First hole band in a continuum model of twisted bilayer WSe₂ at 4.5°, with a 10 meV bias

Take a moiré period of 4.2 nm and a mass of 0.43 mₑ, rounded so that a wave p = (h, j), in reciprocal vectors 60° apart, costs 264|p|² = 264(h² + hj + j²) meV. Summing over g = (1, 0), (−1, 1), (0, −1), and with illustrative couplings, one valley's holes see −16 Σ cos(g·r + 90°) + 5 in layer 1 and −16 Σ cos(g·r − 90°) − 5 in layer 2. Tunnelling out of layer 2 multiplies by −6 Σ exp(iq·r), over q = (−1/3, −1/3), (2/3, −1/3), (−1/3, 2/3). Bloch vector k has p = k + G + K in layer 1 and k + G − K in layer 2, with K = (1/3, 1/3). G is any reciprocal vector. With bands E₁(k) ≤ E₂(k) ≤ …, bound the first one's width W and the gap Δ = min E₂ − max E₁, and test whether the band is topological.

Bounds not marked as approximate are rounded outwards (lower ones down, upper ones up), scaled squared distances up and margins down. Percentages and bounds on W and Δ come from the printed numbers.

The potential is at least −46.6 and the tunnelling at most 18 in norm, so H ≥ 264|p|² − 64.6. Using that on the waves beyond a cutoff, in the Schur complement, gives a lower matrix to set against Ritz's. At Γ and ±K, combine each wave with its turns by 120°, which takes (1, 0) to (−1, 1), and by 240°, weighted by 1, ωᵐ and ω²ᵐ, with ω = exp(2πi/3). H conserves this rotation index m, and the waves with |p|² ≤ 1/3 give these small matrices:

k | m | layer: diagonal entry | size of coupling | lowest level ≤ | with more waves
Γ | 0 | 1: 88 + 5 − 16 cos 90° = 93; 2: 88 − 5 − 16 cos 90° = 83 | 12 | 75.0 | [74.6, 74.7]
Γ | 1 | 1: 88 + 5 − 16 cos 210° ≈ 106.86; 2: 88 − 5 − 16 cos 210° ≈ 96.86 | 6 | 94.1 | [92.4, 92.5]
Γ | 2 | 1: 88 + 5 − 16 cos 330° ≈ 79.14; 2: 88 − 5 − 16 cos 330° ≈ 69.14 | 6 | 66.4 | [65.7, 65.8]
K | 0 | 1: 88 + 5 − 16 cos 90° = 93; 2: −5 | 6√3 | −6.0 | [−7.6, −7.5]
K | 1 | 1: 88 + 5 − 16 cos 330° ≈ 79.14 | – | 79.2 | [77.8, 77.9]
K | 2 | 1: 88 + 5 − 16 cos 210° ≈ 106.86 | – | 106.9 | [105.3, 105.4]
−K | 0 | 1: 5; 2: 88 − 5 − 16 cos 90° = 83 | 6√3 | 3.7 | [2.2, 2.3]
−K | 1 | 2: 88 − 5 − 16 cos 330° ≈ 69.14 | – | 69.2 | [67.8, 67.9]
−K | 2 | 2: 88 − 5 − 16 cos 210° ≈ 96.86 | – | 96.9 | [95.4, 95.5]

In the whole zone |k| ≤ 1/√3, and one lower matrix serves for all levels below 79 if the omitted waves lie higher:

waves | omitted waves at least | upper − lower for E₁ and E₂ at the corners
24 | 264(√(13/3) − 1/√3)² − 64.6 ≈ 533 | up to about 0.098
42 | 264(√(19/3) − 1/√3)² − 64.6 ≈ 928 | up to about 0.00025

The rotations and a mirror with complex conjugation leave 1/6 of the zone, a triangle with corners Γ = (0, 0), K′ = (2/3, −1/3) and K = (1/3, 1/3) (K′ is equivalent to −K). Cut it into cells, and let μ ≤ E₁ be the lower matrix's least eigenvalue. For any point c, μ − 264|k − c|² is concave in k, so its least value at the corners bounds the whole cell. With rounded entries, four triangles give E₁ ≥ −12.5:

corners | μ there | c | 264 × squared distance to c | least difference
Γ, (1/3, −1/6), (1/6, 1/6) | 65.7, 23.0, 13.7 | (0.21, 0.07) | 16.9, 11.1, 1.9 | 11.8
(1/6, 1/6), (1/3, −1/6), K | 13.7, 23.0, −7.6 | (0.33, 0.2) | 8.8, 35.2, 4.9 | −12.5
(1/3, −1/6), (1/2, 0), K | 23.0, 12.0, −7.6 | (0.33, 0.2) | 35.2, 9.3, 4.9 | −12.5
(1/3, −1/6), K′, (1/2, 0) | 23.0, 2.2, 12.0 | (0.62, −0.24) | 17.6, 1.8, 11.5 | 0.4

From above, freeze each cell's lowest state at its centre. Its energy is convex in k, so the corners prove E₁ ≤ 74.1:

corners | frozen state's energy there
Γ, (1/6, −1/12), (1/6, 1/6) | 74.1, 57.5, 17.7
(1/6, −1/12), (1/3, −1/6), (1/6, 1/6) | 52.0, 38.9, 30.0
(1/6, 1/6), (1/3, −1/6), K | 14.0, 56.0, −6.3
(1/3, −1/6), K′, K | 29.9, 22.2, 54.2

E₂ is bounded from below like E₁, after adding to the lower matrix a large multiple of the projector on the centre's lowest state, which has rank one. Conversely, E₁ ≤ −7.518 at K, E₁ ≥ 65.725 at Γ and E₂ ≤ 25.705 at about (0.517, −0.034), found by the bisection below, so Δ ≤ −40.020 and W ≥ 73.243. The slack is the distance to that, as a share of it. Now bisect the worst cell repeatedly, each half keeping its parent's bound if that is better. Here the corner values and distances aren't rounded.

triangles, at most | min E₁ ≥ | max E₁ ≤ | min E₂ ≥ | W ≤ | slack | time
4 | −12.3 | 74.1 | 17.8 | 86.4 | 18% | 79 ms
16 | −7.519 | 65.738 | 25.379 | 73.257 | 0.019% | 0.3 s
64 | −7.519 | 65.738 | 25.702 | 73.257 | 0.019% | 0.9 s

So 73.243 ≤ W ≤ 73.257 and −40.036 ≤ Δ ≤ −40.020 meV. The bands overlap in energy, so these bounds don't show that band 1 is separate, or decide its Chern number.

As the bias (half of which is added to layer 1, and half taken from the last layer) varies from its 10 meV, these are the lowest state's m and the least margin by which it lies below the next:

bias | Γ | K | −K
0 | 2, by 7.9 | 0, by 75 | 0, by 75
5 | 2, by 8.2 | 0, by 80 | 0, by 70
15 | 2, by 9.6 | 0, by 90 | 0, by 60
40 | 2, by 11 | 0, by 115 | 0, by 36
80 | 2, by 13 | 0, by 154 | 0, by 1.1